Anticommuting sets for the transverse-field Ising model on the complete bipartite graph of 2 + 4 sites

Each site has a spin ½ with Pauli matrices X, Y, Z, and a string is a product of these. Enclose the lowest eigenvalue E₀ of
  (a) H = −Z₁Z₃ − Z₁Z₄ − Z₁Z₅ − Z₁Z₆ − Z₂Z₃ − Z₂Z₄ − Z₂Z₅ − Z₂Z₆ − 4X₁ − 4X₂ − 5X₃ − 5X₄ − 5X₅ − 5X₆
  (b) H = 2Z₁Z₃ + 2Z₁Z₄ − Z₁Z₅ + 2Z₁Z₆ − Z₂Z₃ − Z₂Z₄ − Z₂Z₅ − Z₂Z₆ − X₁ − 3X₂ − 3X₃ − 3X₄ − X₅ − 3X₆

Bounds are rounded outwards (lower ones down, upper ones up). Percentages come from the rounded numbers as printed.

(a) Giving each term its own lowest eigenvalue, E₀ ≥ −36. These terms anticommute:
  Z₁Z₃ with X₁, X₃
  Z₁Z₄ with X₁, X₄
  Z₁Z₅ with X₁, X₅
  Z₁Z₆ with X₁, X₆
  Z₂Z₃ with X₂, X₃
  Z₂Z₄ with X₂, X₄
  Z₂Z₅ with X₂, X₅
  Z₂Z₆ with X₂, X₆
A sum Σ aP of mutually anticommuting strings squares to Σ a², so it is at least −√(Σ a²). Splitting the terms into such groups,
  −4X₁ − Z₁Z₃ ≥ −√(16 + 1) = −√17
  −4X₂ − Z₂Z₄ ≥ −√(16 + 1) = −√17
  −5X₃ − Z₂Z₃ ≥ −√(25 + 1) = −√26
  −5X₄ − Z₁Z₄ ≥ −√(25 + 1) = −√26
  −5X₅ − Z₁Z₅ ≥ −√(25 + 1) = −√26
  −5X₆ − Z₂Z₆ ≥ −√(25 + 1) = −√26
  −Z₂Z₅ − Z₁Z₆ ≥ −2 (term by term)
and E₀ ≥ −2 − 2√17 − 4√26 ≥ −30.6423.

Putting a = ⟨P⟩ gives Σ⟨P⟩² ≤ 1 on any such set. These inequalities can be added with weights, even where the sets overlap. The weighted sets
  3 × {Z₁Z₃, X₁}
  2 × {Z₁Z₃, X₃}
  5 × {Z₂Z₃, X₃}
  5 × {Z₁Z₄, X₄}
  3 × {Z₂Z₄, X₂}
  2 × {Z₂Z₄, X₄}
  3 × {Z₁Z₅, X₁}
  2 × {Z₁Z₅, X₅}
  5 × {Z₂Z₅, X₅}
  5 × {Z₁Z₆, X₆}
  3 × {Z₂Z₆, X₂}
  2 × {Z₂Z₆, X₆}
add up to 5⟨Z₁Z₃⟩² + 5⟨Z₁Z₄⟩² + 5⟨Z₁Z₅⟩² + 5⟨Z₁Z₆⟩² + 5⟨Z₂Z₃⟩² + 5⟨Z₂Z₄⟩² + 5⟨Z₂Z₅⟩² + 5⟨Z₂Z₆⟩² + 6⟨X₁⟩² + 6⟨X₂⟩² + 7⟨X₃⟩² + 7⟨X₄⟩² + 7⟨X₅⟩² + 7⟨X₆⟩² ≤ 40. By Cauchy–Schwarz, with each squared coupling divided by its coefficient in that sum,
  ⟨H⟩² ≤ 40·(1/5 + 1/5 + 1/5 + 1/5 + 1/5 + 1/5 + 1/5 + 1/5 + 16/6 + 16/6 + 25/7 + 25/7 + 25/7 + 25/7) = 17824/21,
so E₀ ≥ −29.1336.

For an upper bound, take the state with X₁ = X₂ = X₃ = X₄ = X₅ = X₆ = 1. Only products of the fixed strings have nonzero means, so ⟨Z₁Z₃⟩ = ⟨Z₁Z₄⟩ = ⟨Z₁Z₅⟩ = ⟨Z₁Z₆⟩ = ⟨Z₂Z₃⟩ = ⟨Z₂Z₄⟩ = ⟨Z₂Z₅⟩ = ⟨Z₂Z₆⟩ = 0. This gives ⟨H⟩ = −4 − 4 − 5 − 5 − 5 − 5 = −28.

Hence −29.1336 ≤ E₀ ≤ −28, a gap of 4.0% of the trial energy's depth below the spectrum's mean (at 0). Numerically (uncertified) E₀ ≈ −28.4693, so the lower bound has 59% of the slack. In the numerical ground state the sets have Σ⟨P⟩² ≈ 0.96, 0.99, 0.99, 0.99, 0.96, 0.99, 0.96, 0.99, 0.99, 0.99, 0.96, 0.99. Equality in the bound would need, among other things, ⟨Z₁Z₃⟩ ≈ 0.27, ⟨Z₁Z₄⟩ ≈ 0.27 and ⟨Z₁Z₅⟩ ≈ 0.27, where that state has 0.12, 0.12 and 0.12.

(b) Term by term, E₀ ≥ −25. Grouping the terms,
  −X₁ − Z₁Z₅ ≥ −√(1 + 1) = −√2
  −3X₂ − Z₂Z₃ ≥ −√(9 + 1) = −√10
  −3X₃ + 2Z₁Z₃ ≥ −√(9 + 4) = −√13
  −3X₄ + 2Z₁Z₄ ≥ −√(9 + 4) = −√13
  −X₅ − Z₂Z₅ ≥ −√(1 + 1) = −√2
  −3X₆ + 2Z₁Z₆ ≥ −√(9 + 4) = −√13
  −Z₂Z₄ − Z₂Z₆ ≥ −2 (term by term)
and E₀ ≥ −2 − 2√2 − √10 − 3√13 ≥ −18.8074.

The weighted sets
  6 × {Z₁Z₃, X₃}
  2 × {Z₂Z₃, X₂}
  1 × {Z₂Z₃, X₃}
  6 × {Z₁Z₄, X₄}
  2 × {Z₂Z₄, X₂}
  1 × {Z₂Z₄, X₄}
  2 × {Z₁Z₅, X₁}
  1 × {Z₁Z₅, X₅}
  1 × {Z₂Z₅, X₂}
  2 × {Z₂Z₅, X₅}
  6 × {Z₁Z₆, X₆}
  2 × {Z₂Z₆, X₂}
  1 × {Z₂Z₆, X₆}
add up to 6⟨Z₁Z₃⟩² + 6⟨Z₁Z₄⟩² + 3⟨Z₁Z₅⟩² + 6⟨Z₁Z₆⟩² + 3⟨Z₂Z₃⟩² + 3⟨Z₂Z₄⟩² + 3⟨Z₂Z₅⟩² + 3⟨Z₂Z₆⟩² + 2⟨X₁⟩² + 7⟨X₂⟩² + 7⟨X₃⟩² + 7⟨X₄⟩² + 3⟨X₅⟩² + 7⟨X₆⟩² ≤ 33. By Cauchy–Schwarz,
  ⟨H⟩² ≤ 33·(4/6 + 4/6 + 1/3 + 4/6 + 1/3 + 1/3 + 1/3 + 1/3 + 1/2 + 9/7 + 9/7 + 9/7 + 1/3 + 9/7) = 4455/14,
so E₀ ≥ −17.8386.

For an upper bound, start from the state with X₁ = X₂ = X₃ = X₄ = X₅ = X₆ = 1. With c = cos θ and s = sin θ, U = exp(iθG/2) has U†PU = cP + i·sPG if P anticommutes with G. Apply U in turn for
  G = Z₁Y₆, c₁ = 15/17, s₁ = −8/17
  G = Z₁Y₃, c₂ = 15/17, s₂ = −8/17
  G = Z₁Y₄, c₃ = 15/17, s₃ = −8/17
  G = Z₁Y₅, c₄ = 4/5, s₄ = 3/5
Only products of the fixed strings have nonzero means in the starting state, so ⟨Z₁Z₃⟩ = s₂ = −8/17, ⟨Z₁Z₄⟩ = s₃ = −8/17, ⟨Z₁Z₅⟩ = s₄ = 3/5, ⟨Z₁Z₆⟩ = s₁ = −8/17, ⟨Z₂Z₃⟩ = ⟨Z₂Z₄⟩ = ⟨Z₂Z₅⟩ = ⟨Z₂Z₆⟩ = 0, ⟨X₁⟩ = c₁c₂c₃c₄ = 2700/4913, ⟨X₂⟩ = 1, ⟨X₃⟩ = c₂ = 15/17, ⟨X₄⟩ = c₃ = 15/17, ⟨X₅⟩ = c₄ = 4/5, ⟨X₆⟩ = c₁ = 15/17. This gives ⟨H⟩ = 2·(−8/17) + 2·(−8/17) − 3/5 + 2·(−8/17) − 2700/4913 − 3 − 3·(15/17) − 3·(15/17) − 4/5 − 3·(15/17) ≤ −15.7142.

Hence −17.8386 ≤ E₀ ≤ −15.7142, a gap of 14% of the trial energy's depth below the spectrum's mean (at 0). Numerically E₀ ≈ −16.1585, so the lower bound has 79% of the slack. In the ground state the sets have Σ⟨P⟩² ≈ 0.98, 0.90, 0.78, 0.98, 0.90, 0.78, 0.49, 0.97, 0.83, 0.86, 0.98, 0.90, 0.78. Equality in the bound would need, among other things, ⟨Z₂Z₅⟩ ≈ 0.62, ⟨Z₂Z₃⟩ ≈ 0.62 and ⟨Z₂Z₄⟩ ≈ 0.62, where that state has 0.05, 0.27 and 0.27.